# Completing a square for each off-diagonal term: the π electrons of borirene

Borirene (C₂H₃B, SMILES B1C=C1, with its heavy atoms numbered from the left). Bond lengths in Å: B–C2, B–C3 1.48; C2–C3 1.35. We keep 2 electrons in 3 localized RHF/cc-pVDZ orbitals, and freeze the other 18. Filled in the mean field: 1 = π(B–C2–C3). Empty: 2 = p(B), 3 = π*(C2–C3).

H = Σ h_pq E_pq + ½ Σ (pq|rs) (E_pq E_rs − δ_qr E_ps), where E_pq = a†_p↑ a_q↑ + a†_p↓ a_q↓. It is defined by these rounded integrals, in units of 5 millihartree, with h_pq = h_qp and (pq|rs) = (qp|rs) = (rs|pq). Any others are zero.
h11 = −170, h22 = −81, h33 = −104, h12 = 8
(11|11) = 85, (11|22) = 71, (11|33) = 88, (22|22) = 89, (22|33) = 66, (33|33) = 100
(12|12) = 12, (13|13) = 23, (23|23) = 8
(11|12) = −8, (22|12) = 10, (33|12) = −15
(13|23) = −13

Proved bounds are rounded outwards, the gaps between them come from the printed numbers, and a number after “at most” is rounded up. Means, estimates and other approximate numbers below are rounded one at a time, so a list of them can miss its exact total in the last digit, and one that shows as zero may just be small. The bounds and gains that are used to compare choices come from unrounded coefficients, so a proof with rounded ones can differ from them. Choices that are combined are tuned again together, so their gains do not simply add.

The aim is to bound the lowest energy E with one up and one down electron from below, by using the Cauchy–Schwarz inequality to trade every term that moves electrons for terms that only count them.

## A trial state

H is small enough to diagonalize numerically, so we use the ground state and its energy to choose a short trial state, allowing up to nine configurations and 30 determinants in all. For an upper bound, mix these configurations, where |200⟩ means a†_1↑ a†_1↓ acting on the vacuum, and so on:
φ1 = |200⟩
φ2 = |002⟩
φ3 = |020⟩
The determinant |200⟩ has the energy −2·170 + 85 = −255. By the Slater–Condon rules, the lower triangle of ⟨φi|H + 255|φj⟩ is
φ1: 0
φ2: 23, 147
φ3: 12, 8, 182
Take ψ = 20 φ1 − 3 φ2 − φ3. Then ⟨ψ|H + 255|ψ⟩ = −1687 and ⟨ψ|ψ⟩ = 410, so E ≤ −255 − 1687/410 ≤ −259.11.

## The terms to pay for

Write a1 = a_1↑ and b1 = a_1↓, x1 = a1†a1 and y1 = b1†b1 for their occupations, x1′ = 1 − x1, and so on. Let D be the part of H that is diagonal in these occupations. The ground state can be taken even or odd under reversing all spins. Then a term and its mirror image have the same mean, so we add their coefficients, and we average over each determinant and its mirror image. Measured from −255, D has the values
|200⟩ 0, |↑0↓⟩ 69, |↑↓0⟩ 75, |0↑↓⟩ 136, |002⟩ 147, |020⟩ 182

The amplitude of a single hop can depend on the other occupations. Wherever the hop can act, we can rewrite it by using x + x′ = 1 and the fixed numbers of electrons: the x add up to 1 and the y add up to 1. We choose the form whose pieces will be cheapest, which usually means factors that are rarely 1 in ψ:
a2†a1: 16 − 16 y1 + 20 y2 − 4 x3 − 30 y3 becomes 36 y2 − 14 y3

The rest of H is then Σ t (X + X†), with these terms.

| term | X | t | 2t ⟨X⟩ in ψ |
| --- | --- | --- | --- |
| 1 | a1†b2†b1a2 | 12 | 0.00 |
| 2 | a1†b3†b1a3 | 23 | 0.00 |
| 3 | a2†b2†b1a1 | 12 | −1.17 |
| 4 | a2†b3†b1a3 | −26 | 0.00 |
| 5 | a2†b3†b2a3 | 8 | 0.00 |
| 6 | a3†b3†b1a1 | 23 | −6.73 |
| 7 | a3†b3†b1a2 | −26 | 0.00 |
| 8 | a3†b3†b2a2 | 8 | 0.12 |
| 9 | y2a2†a1 | 36 | 0.00 |
| 10 | y3a2†a1 | −14 | 0.00 |

## Choosing how to factor each term

If X = ±A†B, and α and β are positive with αβ ≥ t², then
α A†A + β B†B + t (X + X†) = (αA ± tB)†(αA ± tB)/α + (β − t²/α) B†B ≥ 0.
So the term can be traded for −α A†A − β B†B, which is diagonal. In a state where these two have the means p and q, the best ratio is α/β = q/p, and the trade costs 2|t| √(pq). We want the factoring with the smallest pq, among those with at most two fermion operators in each factor. To estimate p and q, use ψ, adding 0.001 to the probability of every determinant, without normalizing again, so that none is free.

Term 3, a2†b2†b1a1:
(b2a2)†(b1a1): ⟨x2y2⟩ ≈ 0.00344 and ⟨x1y1⟩ ≈ 0.97661, which costs about 1.39
−(b1†a2)†(b2†a1): ⟨x2y1′⟩ ≈ 0.00444 and ⟨x1y2′⟩ ≈ 0.97761, which costs about 1.58
(a1†a2)†(b2†b1): ⟨x1′x2⟩ ≈ 0.00544 and ⟨y1y2′⟩ ≈ 0.97861, which costs about 1.75
(b1†b2)†(a2†a1): ⟨y1′y2⟩ ≈ 0.00544 and ⟨x1x2′⟩ ≈ 0.97861, which costs about 1.75
−(a1†b2)†(a2†b1): ⟨x1′y2⟩ ≈ 0.00444 and ⟨x2′y1⟩ ≈ 0.97761, which costs about 1.58
(a1†b1†)†(a2†b2†): ⟨x1′y1′⟩ ≈ 0.0284 and ⟨x2′y2′⟩ ≈ 1.0016, which costs about 4.05
Take (b2a2)†(b1a1).

Term 6, a3†b3†b1a1:
(b3a3)†(b1a1): ⟨x3y3⟩ ≈ 0.0230 and ⟨x1y1⟩ ≈ 0.9766, which costs about 6.89
−(b1†a3)†(b3†a1): ⟨x3y1′⟩ ≈ 0.02395 and ⟨x1y3′⟩ ≈ 0.97761, which costs about 7.04
(a1†a3)†(b3†b1): ⟨x1′x3⟩ ≈ 0.0250 and ⟨y1y3′⟩ ≈ 0.9786, which costs about 7.19
(b1†b3)†(a3†a1): ⟨y1′y3⟩ ≈ 0.0250 and ⟨x1x3′⟩ ≈ 0.9786, which costs about 7.19
−(a1†b3)†(a3†b1): ⟨x1′y3⟩ ≈ 0.02395 and ⟨x3′y1⟩ ≈ 0.97761, which costs about 7.04
(a1†b1†)†(a3†b3†): ⟨x1′y1′⟩ ≈ 0.0284 and ⟨x3′y3′⟩ ≈ 0.9820, which costs about 7.68
Take (b3a3)†(b1a1).

Term 7, a3†b3†b1a2:
(b3a3)†(b1a2): ⟨x3y3⟩ ≈ 0.023 and ⟨x2y1⟩ ≈ 0.001, which costs about 0.25
−(b1†a3)†(b3†a2): ⟨x3y1′⟩ ≈ 0.02395 and ⟨x2y3′⟩ ≈ 0.00444, which costs about 0.54
(a2†a3)†(b3†b1): ⟨x2′x3⟩ ≈ 0.0250 and ⟨y1y3′⟩ ≈ 0.9786, which costs about 8.13
(b1†b3)†(a3†a2): ⟨y1′y3⟩ ≈ 0.02495 and ⟨x2x3′⟩ ≈ 0.00544, which costs about 0.61
−(a2†b3)†(a3†b1): ⟨x2′y3⟩ ≈ 0.02395 and ⟨x3′y1⟩ ≈ 0.97761, which costs about 7.96
(a2†b1†)†(a3†b3†): ⟨x2′y1′⟩ ≈ 0.02595 and ⟨x3′y3′⟩ ≈ 0.98205, which costs about 8.30
Take (b3a3)†(b1a2).

Term 9, y2a2†a1:
(b2a2)†(b2a1): ⟨x2y2⟩ ≈ 0.0034 and ⟨x1y2⟩ ≈ 0.0010, which costs about 0.13
−(a1†b2)†(a2†b2): ⟨x1′y2⟩ ≈ 0.0044 and ⟨x2′y2⟩ ≈ 0.0020, which costs about 0.21
(y2)†(a2†a1): ⟨y2⟩ ≈ 0.00544 and ⟨x1x2′⟩ ≈ 0.97861, which costs about 5.25
(a1†a2)†(y2): ⟨x1′x2⟩ ≈ 0.0054 and ⟨y2⟩ ≈ 0.0054, which costs about 0.39
Take (b2a2)†(b2a1).

Term 10, y3a2†a1:
(b3a2)†(b3a1): ⟨x2y3⟩ ≈ 0.001 and ⟨x1y3⟩ ≈ 0.001, which costs about 0.03
−(a1†b3)†(a2†b3): ⟨x1′y3⟩ ≈ 0.024 and ⟨x2′y3⟩ ≈ 0.024, which costs about 0.67
(y3)†(a2†a1): ⟨y3⟩ ≈ 0.025 and ⟨x1x2′⟩ ≈ 0.979, which costs about 4.38
(a1†a2)†(y3): ⟨x1′x2⟩ ≈ 0.0054 and ⟨y3⟩ ≈ 0.0250, which costs about 0.33
Take (b3a2)†(b3a1).

## Balancing the squares

Factor the other terms by the same rule. The bound will be the lowest value of what is left of D, so no determinant may be lowered too far. Each proof is tuned with a small margin for rounding and a slight preference for small α and β, which can lower its bound a little. With the ratios that suit ψ, |020⟩ would be left at about −60.3. Shifting the ratios numerically, to make the lowest value as high as possible, gives these.

| term | t | X | α A†A | β B†B | slack in ψ |
| --- | --- | --- | --- | --- | --- |
| 1 | 12 | (b2a1)†(b1a2) | 12 x1y2 | 12 x2y1 | 0.00 |
| 2 | 23 | (b3a1)†(b1a3) | 23 x1y3 | 23 x3y1 | 0.00 |
| 3 | 12 | (b2a2)†(b1a1) | 146 x2y2 | 0.99 x1y1 | 0.15 |
| 4 | −26 | (b3a2)†(b1a3) | 26 x2y3 | 26 x3y1 | 0.00 |
| 5 | 8 | (b3a2)†(b2a3) | 8 x2y3 | 8 x3y2 | 0.00 |
| 6 | 23 | (b3a3)†(b1a1) | 138 x3y3 | 3.84 x1y1 | 0.04 |
| 7 | −26 | (b3a3)†(b1a2) | 8.44 x3y3 | 80.1 x2y1 | 0.19 |
| 8 | 8 | (b3a3)†(b2a2) | 3.98 x3y3 | 16.1 x2y2 | 0.24 |
| 9 | 36 | (b2a2)†(b2a1) | 23.61 x2y2 | 54.9 x1y2 | 0.06 |
| 10 | −14 | (b3a2)†(b3a1) | 14 x2y3 | 14 x1y3 | 0.00 |

What is left of D is
|200⟩ −4.83, |↑0↓⟩ 26, |↑↓0⟩ −4.5, |0↑↓⟩ 108, |002⟩ −3.42, |020⟩ −3.71
Its lowest value gives E ≥ −255 − 4.83 = −259.83. That is at most 0.72 below the upper bound. The slacks in the table account for 0.68, and determinants that are left above the lowest for 0.03. Rounding accounts for the remaining 0.01.

## Looking for better squares

No ratios can do much better with these squares, because they can't rule out a mixture of determinants with about these probabilities, each including its mirror image, in which the terms lower the energy by as much as the squares allow:
|200⟩ 0.962, |↑↓0⟩ 0.0055, |002⟩ 0.026, |020⟩ 0.0064
These are rounded, and any under 0.000001 are left out, so they may not add up to exactly 1.

A new square can help only if it rules that mixture out.
- Another factoring can help only if its pq is smaller for the mixture.
- Putting 1 = a†a + aa† between A† and B, for any spin orbital, gives factors with one more fermion operator, which lower fewer determinants.
- A square of two products lets its term lower the energy, whatever its sign in ψ. If the term doesn't really lower the energy, add a third product that cancels the other two on ψ. Its cross terms change other terms' coefficients.

For each term, we scan all the other factorings, and all the ways to insert 1 just once in its present factoring, to find which cost least for the mixture. We also scan the terms' factors for a third product that cancels well. The candidates are the most promising few of each kind, judged by their costs and by the terms' signs in ψ.

With the best unrounded ratios, the squares so far give about −259.77. Here are the candidates that the scan picks, with costs from the unrounded probabilities, and each with the rise from that when all the ratios are balanced again (computed, not proved).
1. Factor some of term 1 as −(b1†a1)†(b2†a2). Its cost for the mixture goes from 0.07 to 0.07. Rise: 0.00.
2. Factor some of term 2 as −(b1†a1)†(b3†a3). Its cost for the mixture goes from 0.00 to 0.00. Rise: 0.00.
3. Square b3a3 + b2a2 + 0.2 b1a1 for term 8. That term's full cost for the mixture is 0.21, and it contributes 0.12 in ψ. Rise: 0.36.
4. Square b2a2 + b2a1 − 0.33 b3a3 for term 9. That term's full cost for the mixture is 0.30, and it contributes 0.00 in ψ. Rise: 0.00.
We add them in turn, largest rise first, and keep up to four that each gain more than 0.03 plus 6% of the gap to the upper bound, both alone and on top of those already kept. If together they close less than 15% of that gap, we keep none.
Take candidate 3, for a bound of about −259.41.

What can't be ruled out now is a mixture of determinants with about these probabilities, each including its mirror image, in which the terms lower the energy by as much as the squares allow:
|200⟩ 0.967, |↑↓0⟩ 0.0046, |002⟩ 0.024, |020⟩ 0.0045
These are rounded, and any under 0.000001 are left out, so they may not add up to exactly 1.

With the best unrounded ratios, the squares so far give about −259.41. Here are the candidates that the scan picks, with costs from the unrounded probabilities, and each with the rise from that when all the ratios are balanced again (computed, not proved).
1. Factor some of term 1 as −(b1†a1)†(b2†a2). Its cost for the mixture goes from 0.05 to 0.05. Rise: 0.00.
2. Factor some of term 2 as −(b1†a1)†(b3†a3). Its cost for the mixture goes from 0.00 to 0.00. Rise: 0.00.
3. Square b2a2 + b2a1 − 0.33 b3a3 for term 9. That term's full cost for the mixture is 0.23, and it contributes 0.00 in ψ. Rise: 0.23.
Take candidate 3, for a bound of about −259.18.

We allow only two rounds, so we stop here.

## The improved proof

With |A|² = A†A, subtract
21.4|b3a3 + b2a2 + 0.2 b1a1|², which takes 21.4 x3y3 + 21.4 x2y2 + 0.856 x1y1 from D
36|b2a2 + b2a1 − 0.33 b3a3|², which takes 36 x2y2 + 36 x1y2 + 3.9204 x3y3 from D
That leaves t = 7.72 for term 3, t = 18.72 for term 6, t = −14.12 for term 7, t = −1.52 for term 8 and t = 0 for term 9.

| term | t | X | α A†A | β B†B | slack in ψ |
| --- | --- | --- | --- | --- | --- |
| 1 | 12 | (b2a1)†(b1a2) | 12 x1y2 | 12 x2y1 | 0.00 |
| 2 | 23 | (b3a1)†(b1a3) | 23 x1y3 | 23 x3y1 | 0.00 |
| 3 | 7.72 | (b2a2)†(b1a1) | 124 x2y2 | 0.49 x1y1 | 0.03 |
| 4 | −26 | (b3a2)†(b1a3) | 26 x2y3 | 26 x3y1 | 0.00 |
| 5 | 8 | (b3a2)†(b2a3) | 8 x2y3 | 8 x3y2 | 0.00 |
| 6 | 18.72 | (b3a3)†(b1a1) | 122 x3y3 | 2.88 x1y1 | 0.01 |
| 7 | −14.12 | (b3a3)†(b1a2) | 2.04 x3y3 | 97.9 x2y1 | 0.04 |
| 8 | −1.52 | (b3a3)†(b2a2) | 0.63 x3y3 | 3.7 x2y2 | 0.00 |
| 10 | −14 | (b3a2)†(b3a1) | 14 x2y3 | 14 x1y3 | 0.00 |

What is left of D is
|200⟩ −4.226, |↑0↓⟩ 26, |↑↓0⟩ −3.95, |0↑↓⟩ 108, |002⟩ −2.9904, |020⟩ −3.1
Its lowest value gives E ≥ −255 − 4.226 = −259.226. That is at most 0.12 below the upper bound. The slacks in the table account for 0.08, the squares of three products for 0.00, and determinants that are left above the lowest for 0.03. Rounding accounts for the remaining 0.01.

## Result

So, rounding outwards, −259.23 ≤ E ≤ −259.11 is proved for this Hamiltonian. The window is 0.12 wide (about 0.60 millihartree), against the 4.11 by which the upper bound lies below the lowest determinant. Diagonalizing in floating point gives E ≈ −259.14, which isn't part of the proof.

# The same method for the π electrons of borirene with its C2–C3 bond stretched to 2.20 Å

Borirene (C₂H₃B, SMILES B1C=C1, with its heavy atoms numbered from the left), with its C2–C3 bond stretched from 1.35 to 2.20 Å. Bond lengths in Å: B–C2, B–C3 1.48. We keep 2 electrons in 3 localized RHF/cc-pVDZ orbitals, and freeze the other 18. Filled in the mean field: 1 = π(B–C2–C3). Empty: 2 = π*(B–C2), 3 = π*(B–C3). Only the repulsion integrals that round to at least 40 millihartree in size are kept, and the mean field of the others is included in h.

H = Σ h_pq E_pq + ½ Σ (pq|rs) (E_pq E_rs − δ_qr E_ps), where E_pq = a†_p↑ a_q↑ + a†_p↓ a_q↓. It is defined by these rounded integrals, in units of 5 millihartree, with h_pq = h_qp and (pq|rs) = (qp|rs) = (rs|pq). Any others are zero.
h11 = −144, h22 = −91, h33 = −91, h23 = 25
(11|11) = 73, (11|22) = 73, (11|33) = 73, (22|22) = 94, (22|33) = 61, (33|33) = 94
(12|12) = 19, (13|13) = 19
(22|12) = −15, (22|13) = 12, (33|12) = 12, (33|13) = −15

The aim is to bound the lowest energy E with one up and one down electron from below, by using the Cauchy–Schwarz inequality to trade every term that moves electrons for terms that only count them.

## A trial state

H is small enough to diagonalize numerically, so we use the ground state and its energy to choose a short trial state, allowing up to nine configurations and 30 determinants in all. For an upper bound, mix these configurations, where |0↑↓⟩ means a†_2↑ a†_3↓ acting on the vacuum, and so on:
φ1 = |200⟩
φ2 = |020⟩ + |002⟩
φ3 = |0↑↓⟩ − |0↓↑⟩
φ4 = |↑↓0⟩ − |↓↑0⟩ + |↑0↓⟩ − |↓0↑⟩
The determinant |200⟩ has the energy −2·144 + 73 = −215. By the Slater–Condon rules, the lower triangle of ⟨φi|H + 215|φj⟩ is
φ1: 0
φ2: 38, 254
φ3: 0, 100, 188
φ4: 0, −60, 48, 388
Take ψ = 50 φ1 − 9 φ2 + 5 φ3 − 2 φ4. Then ⟨ψ|H + 215|ψ⟩ = −19494 and ⟨ψ|ψ⟩ = 2728, so E ≤ −215 − 19494/2728 ≤ −222.14.

## The terms to pay for

The ground state can be taken even or odd under reversing all spins. Then a term and its mirror image have the same mean, so we add their coefficients, and we average over each determinant and its mirror image. Measured from −215, D has the values
|200⟩ 0, |↑↓0⟩ 53, |↑0↓⟩ 53, |0↑↓⟩ 94, |020⟩ 127, |002⟩ 127

The amplitude of a single hop can depend on the other occupations. Wherever the hop can act, we can rewrite it by using x + x′ = 1 and the fixed numbers of electrons: the x add up to 1 and the y add up to 1. We choose the form whose pieces will be cheapest, which usually means factors that are rarely 1 in ψ:
a2†a1: −30 y2 + 24 x3 + 24 y3 becomes −30 y2 + 24 y3
a3†a1: 24 x2 + 24 y2 − 30 y3 becomes 24 y2 − 30 y3
a3†a2: 50 becomes 50 y1 + 50 y2 + 50 y3

The rest of H is then Σ t (X + X†), with these terms.

| term | X | t | 2t ⟨X⟩ in ψ |
| --- | --- | --- | --- |
| 1 | a1†b2†b1a2 | 19 | 0.06 |
| 2 | a1†b3†b1a3 | 19 | 0.06 |
| 3 | a2†b2†b1a1 | 19 | −6.27 |
| 4 | a3†b3†b1a1 | 19 | −6.27 |
| 5 | y2a2†a1 | −30 | −0.40 |
| 6 | y3a2†a1 | 24 | −0.18 |
| 7 | y2a3†a1 | 24 | −0.18 |
| 8 | y3a3†a1 | −30 | −0.40 |
| 9 | y1a3†a2 | 50 | 0.15 |
| 10 | y2a3†a2 | 50 | −1.65 |
| 11 | y3a3†a2 | 50 | −1.65 |

## Choosing how to factor each term

Term 1, a1†b2†b1a2:
(b2a1)†(b1a2): ⟨x1y2⟩ ≈ 0.00247 and ⟨x2y1⟩ ≈ 0.00247, which costs about 0.09
−(b1†a1)†(b2†a2): ⟨x1y1′⟩ ≈ 0.0049 and ⟨x2y2′⟩ ≈ 0.0126, which costs about 0.30
(a2†a1)†(b2†b1): ⟨x1x2′⟩ ≈ 0.9224 and ⟨y1y2′⟩ ≈ 0.9224, which costs about 35.05
(b1†b2)†(a1†a2): ⟨y1′y2⟩ ≈ 0.0433 and ⟨x1′x2⟩ ≈ 0.0433, which costs about 1.65
−(a2†b2)†(a1†b1): ⟨x2′y2⟩ ≈ 0.0126 and ⟨x1′y1⟩ ≈ 0.0049, which costs about 0.30
(a2†b1†)†(a1†b2†): ⟨x2′y1′⟩ ≈ 0.0458 and ⟨x1′y2′⟩ ≈ 0.0458, which costs about 1.74
Take (b2a1)†(b1a2).

Term 3, a2†b2†b1a1:
(b2a2)†(b1a1): ⟨x2y2⟩ ≈ 0.0307 and ⟨x1y1⟩ ≈ 0.9174, which costs about 6.38
−(b1†a2)†(b2†a1): ⟨x2y1′⟩ ≈ 0.0409 and ⟨x1y2′⟩ ≈ 0.9199, which costs about 7.37
(a1†a2)†(b2†b1): ⟨x1′x2⟩ ≈ 0.04332 and ⟨y1y2′⟩ ≈ 0.92235, which costs about 7.60
(b1†b2)†(a2†a1): ⟨y1′y2⟩ ≈ 0.04332 and ⟨x1x2′⟩ ≈ 0.92235, which costs about 7.60
−(a1†b2)†(a2†b1): ⟨x1′y2⟩ ≈ 0.0409 and ⟨x2′y1⟩ ≈ 0.9199, which costs about 7.37
(a1†b1†)†(a2†b2†): ⟨x1′y1′⟩ ≈ 0.0817 and ⟨x2′y2′⟩ ≈ 0.9530, which costs about 10.60
Take (b2a2)†(b1a1).

Term 4, a3†b3†b1a1:
(b3a3)†(b1a1): ⟨x3y3⟩ ≈ 0.0307 and ⟨x1y1⟩ ≈ 0.9174, which costs about 6.38
−(b1†a3)†(b3†a1): ⟨x3y1′⟩ ≈ 0.0409 and ⟨x1y3′⟩ ≈ 0.9199, which costs about 7.37
(a1†a3)†(b3†b1): ⟨x1′x3⟩ ≈ 0.04332 and ⟨y1y3′⟩ ≈ 0.92235, which costs about 7.60
(b1†b3)†(a3†a1): ⟨y1′y3⟩ ≈ 0.04332 and ⟨x1x3′⟩ ≈ 0.92235, which costs about 7.60
−(a1†b3)†(a3†b1): ⟨x1′y3⟩ ≈ 0.0409 and ⟨x3′y1⟩ ≈ 0.9199, which costs about 7.37
(a1†b1†)†(a3†b3†): ⟨x1′y1′⟩ ≈ 0.0817 and ⟨x3′y3′⟩ ≈ 0.9530, which costs about 10.60
Take (b3a3)†(b1a1).

Term 9, y1a3†a2:
(b1a3)†(b1a2): ⟨x3y1⟩ ≈ 0.0025 and ⟨x2y1⟩ ≈ 0.0025, which costs about 0.25
−(a2†b1)†(a3†b1): ⟨x2′y1⟩ ≈ 0.9199 and ⟨x3′y1⟩ ≈ 0.9199, which costs about 91.99
(y1)†(a3†a2): ⟨y1⟩ ≈ 0.92235 and ⟨x2x3′⟩ ≈ 0.04332, which costs about 19.99
(a2†a3)†(y1): ⟨x2′x3⟩ ≈ 0.04332 and ⟨y1⟩ ≈ 0.92235, which costs about 19.99
Take (b1a3)†(b1a2).

Term 10, y2a3†a2:
(b2a3)†(b2a2): ⟨x3y2⟩ ≈ 0.0102 and ⟨x2y2⟩ ≈ 0.0307, which costs about 1.77
−(a2†b2)†(a3†b2): ⟨x2′y2⟩ ≈ 0.0126 and ⟨x3′y2⟩ ≈ 0.0332, which costs about 2.05
(y2)†(a3†a2): ⟨y2⟩ ≈ 0.0433 and ⟨x2x3′⟩ ≈ 0.0433, which costs about 4.33
(a2†a3)†(y2): ⟨x2′x3⟩ ≈ 0.0433 and ⟨y2⟩ ≈ 0.0433, which costs about 4.33
Take (b2a3)†(b2a2).

## Balancing the squares

Factor the other terms by the same rule. With the ratios that suit ψ, |↑↓0⟩ would be left at about −68.3. Shifting the ratios numerically, to make the lowest value as high as possible, gives these.

| term | t | X | α A†A | β B†B | slack in ψ |
| --- | --- | --- | --- | --- | --- |
| 1 | 19 | (b2a1)†(b1a2) | 19 x1y2 | 19 x2y1 | 0.11 |
| 2 | 19 | (b3a1)†(b1a3) | 19 x1y3 | 19 x3y1 | 0.11 |
| 3 | 19 | (b2a2)†(b1a1) | 64.4 x2y2 | 5.61 x1y1 | 0.78 |
| 4 | 19 | (b3a3)†(b1a1) | 64.4 x3y3 | 5.61 x1y1 | 0.78 |
| 5 | −30 | (b2a2)†(b2a1) | 35.9 x2y2 | 25.07 x1y2 | 0.71 |
| 6 | 24 | (b3a2)†(b3a1) | 38.2 x2y3 | 15.08 x1y3 | 0.20 |
| 7 | 24 | (b2a3)†(b2a1) | 38.2 x3y2 | 15.08 x1y2 | 0.20 |
| 8 | −30 | (b3a3)†(b3a1) | 35.9 x3y3 | 25.07 x1y3 | 0.71 |
| 9 | 50 | (b1a3)†(b1a2) | 50 x3y1 | 50 x2y1 | 0.29 |
| 10 | 50 | (b2a3)†(b2a2) | 66.6 x3y2 | 37.54 x2y2 | 0.08 |
| 11 | 50 | (b3a3)†(b3a2) | 37.54 x3y3 | 66.6 x2y3 | 0.08 |

What is left of D is
|200⟩ −11.22, |↑↓0⟩ −11.075, |↑0↓⟩ −11.075, |0↑↓⟩ −10.8, |020⟩ −10.84, |002⟩ −10.84
Its lowest value gives E ≥ −215 − 11.22 = −226.22. That is at most 4.08 below the upper bound. The slacks in the table account for 4.05, and determinants that are left above the lowest for 0.03.

## Looking for better squares

No ratios can do much better with these squares, because they can't rule out a mixture of determinants with about these probabilities, each including its mirror image, in which the terms lower the energy by as much as the squares allow:
|200⟩ 0.571, |↑↓0⟩ 0.139, |↑0↓⟩ 0.139, |0↑↓⟩ 0.055, |020⟩ 0.049, |002⟩ 0.049
These are rounded, and any under 0.000001 are left out, so they may not add up to exactly 1.

With the best unrounded ratios, the squares so far give about −226.11. Here are the candidates that the scan picks, with costs from the unrounded probabilities, and each with the rise from that when all the ratios are balanced again (computed, not proved).
1. Square b2a1 + b1a2 − 0.44 b2a2 for term 1. That term's full cost for the mixture is 2.63, and it contributes 0.06 in ψ. Rise: 1.47.
2. Square b3a1 + b1a3 − 0.44 b3a3 for term 2. That term's full cost for the mixture is 2.63, and it contributes 0.06 in ψ. Rise: 1.47.
3. Factor some of term 5 as −(a1†b2)†(a2†b2). Its cost for the mixture goes from 3.49 to 5.14. Rise: 0.00.
4. Factor some of term 8 as −(a1†b3)†(a3†b3). Its cost for the mixture goes from 3.49 to 5.14. Rise: 0.00.
5. Square b2a3 + b2a2 − 2 b2a1 for term 10. That term's full cost for the mixture is 3.65, and it contributes −1.65 in ψ. Rise: 0.00.
Take candidates 1 and 2, for a bound of about −223.40.

We scan again, and try five candidates, but none raises the bound by as much as 0.01 (computed, not proved).

## The improved proof

With |A|² = A†A, subtract
19|b2a1 + b1a2 − 0.44 b2a2|², which takes 19 x1y2 + 19 x2y1 + 3.6784 x2y2 from D
19|b3a1 + b1a3 − 0.44 b3a3|², which takes 19 x1y3 + 19 x3y1 + 3.6784 x3y3 from D
That leaves t = 0 for term 1, t = 0 for term 2, t = −13.28 for term 5 and t = −13.28 for term 8.

| term | t | X | α A†A | β B†B | slack in ψ |
| --- | --- | --- | --- | --- | --- |
| 3 | 19 | (b2a2)†(b1a1) | 85.3 x2y2 | 4.24 x1y1 | 0.15 |
| 4 | 19 | (b3a3)†(b1a1) | 85.3 x3y3 | 4.24 x1y1 | 0.15 |
| 5 | −13.28 | (b2a2)†(b2a1) | 11.53 x2y2 | 15.3 x1y2 | 0.19 |
| 6 | 24 | (b3a2)†(b3a1) | 29.9 x2y3 | 19.27 x1y3 | 0.13 |
| 7 | 24 | (b2a3)†(b2a1) | 29.9 x3y2 | 19.27 x1y2 | 0.13 |
| 8 | −13.28 | (b3a3)†(b3a1) | 11.53 x3y3 | 15.3 x1y3 | 0.19 |
| 9 | 50 | (b1a3)†(b1a2) | 50 x3y1 | 50 x2y1 | 0.29 |
| 10 | 50 | (b2a3)†(b2a2) | 72.2 x3y2 | 34.63 x2y2 | 0.04 |
| 11 | 50 | (b3a3)†(b3a2) | 34.63 x3y3 | 72.2 x2y3 | 0.04 |

What is left of D is
|200⟩ −8.48, |↑↓0⟩ −8.285, |↑0↓⟩ −8.285, |0↑↓⟩ −8.1, |020⟩ −8.1384, |002⟩ −8.1384
Its lowest value gives E ≥ −215 − 8.48 = −223.48. That is at most 1.34 below the upper bound. The slacks in the table account for 1.31, the squares of three products for 0.00, and determinants that are left above the lowest for 0.03.

## Result

So −223.48 ≤ E ≤ −222.14 is proved for this Hamiltonian. The window is 1.34 wide (about 6.7 millihartree), against the 7.14 by which the upper bound lies below the lowest determinant. Diagonalizing in floating point gives E ≈ −222.16, which isn't part of the proof.